Weighted Anderson clusters for the spin-(½, 1, 1) Heisenberg diamond chain

Each cell n ∈ ℤ has spins aₙ, bₙ and cₙ of lengths ½, 1 and 1 (ħ = 1), and

H = Σₙ [aₙ·bₙ + aₙ·cₙ + bₙ·aₙ₊₁ + cₙ·aₙ₊₁ + 1.5 bₙ·cₙ].

Bound the ground-state energy per cell, e, by sharing each coupling among its copies in a finite cluster, equally and then optimally.

Gaps come from the printed, rounded bounds.

If the translates of K add up to H, then e is at least K's lowest level. All bounds are verified and rounded outwards. On the consecutive sites a₁, b₁, c₁, a₂ (written a₁…a₂), equal shares give

K = a₁·b₁ + a₁·c₁ + b₁·a₂ + c₁·a₂ + (3/2) b₁·c₁.

For total spin 0, with a₁ + b₁ of length ½ or 3/2, the matrix is [[−10/3, −√2/6], [−√2/6, −19/6]]. The sectors of K begin at −3.5 for total spin 0 (2 multiplets), −3 for 1 (4), −0.5 for 2 (3) and 3.5 for 3 (1). So e ≥ −3.5.

On a₁…b₂, equal shares give

K = (1/2) (a₁·b₁ + a₂·b₂) + a₁·c₁ + b₁·a₂ + c₁·a₂ + (3/2) b₁·c₁.

The sectors of K begin at −3.616 for total spin 0 (4 multiplets), −3.753 for 1 (9), −2.889 for 2 (8), −0.420 for 3 (4) and 3.5 for 4 (1). So e ≥ −3.753.

The lowest multiplet has ⟨a₁·b₁⟩ = 0.45 and ⟨a₂·b₂⟩ = −0.84. To first order, moving part of a positive coupling to a copy with a higher mean raises the level. Optimizing and rounding gives

K = 0.9 a₁·b₁ + 0.1 a₂·b₂ + a₁·c₁ + b₁·a₂ + c₁·a₂ + 1.5 b₁·c₁.

The sectors of K begin at −3.107 for total spin 0, −3.466 for 1, −2.957 for 2, −0.477 for 3 and 3.5 for 4. So e ≥ −3.466. This cluster's −3.463 in the table below uses the shares before rounding.

Matrix-product states of bond dimension χ give e ≤ −2.976 (χ = 2), −3.184 (χ = 4) and −3.249999 (χ = 8 to 48). The table has each cluster's lower bound with equal shares, that level's total spin, and the bound with optimized shares. A gap is the distance to −3.249999 as a fraction of |e| ≈ 3.249999.

cluster | spins | states | equal shares | total spin | gap | optimized | gap | time
a₁…a₂ | 4 | 36 | −3.5 | 0 | 7.7% | −3.5 | 7.7% | 0.01 s
a₁…b₂ | 5 | 108 | −3.753 | 1 | 15% | −3.463 | 6.6% | 0.02 s
c₁…a₃ | 5 | 108 | −3.753 | 1 | 15% | −3.463 | 6.6% | 0.02 s
b₁…c₂ | 5 | 162 | −3.25 | degenerate | < 0.001% | −3.25 | < 0.001% | 0.02 s

So −3.25 ≤ e ≤ −3.249999. The lower bound comes from the row b₁…c₂, by a separate certificate that is not printed.

The best trial state, averaged over n, has ⟨aₙ·bₙ⟩ = −0.250, ⟨aₙ·cₙ⟩ = −0.250, ⟨bₙ·aₙ₊₁⟩ = −0.250, ⟨cₙ·aₙ₊₁⟩ = −0.250 and ⟨bₙ·cₙ⟩ = −1.500 (uncertified).

With coupling J on bₙ·cₙ, the cluster a₁…b₂ has these rounded best shares. The upper bounds use χ ≤ 16.

J | equal-share bound | shares of aₙ·bₙ | e ≥ | e ≤
0.375 | −2.494 | 0.5, 0.5 | −2.494 | −2.099
0.75 | −2.756 | 0.75, 0.25 | −2.683 | −2.204
2.25 | −5.103 | 1, 0 | −4.5 | −4.499999
3 | −6.563 | 1, 0 | −6 | −5.999999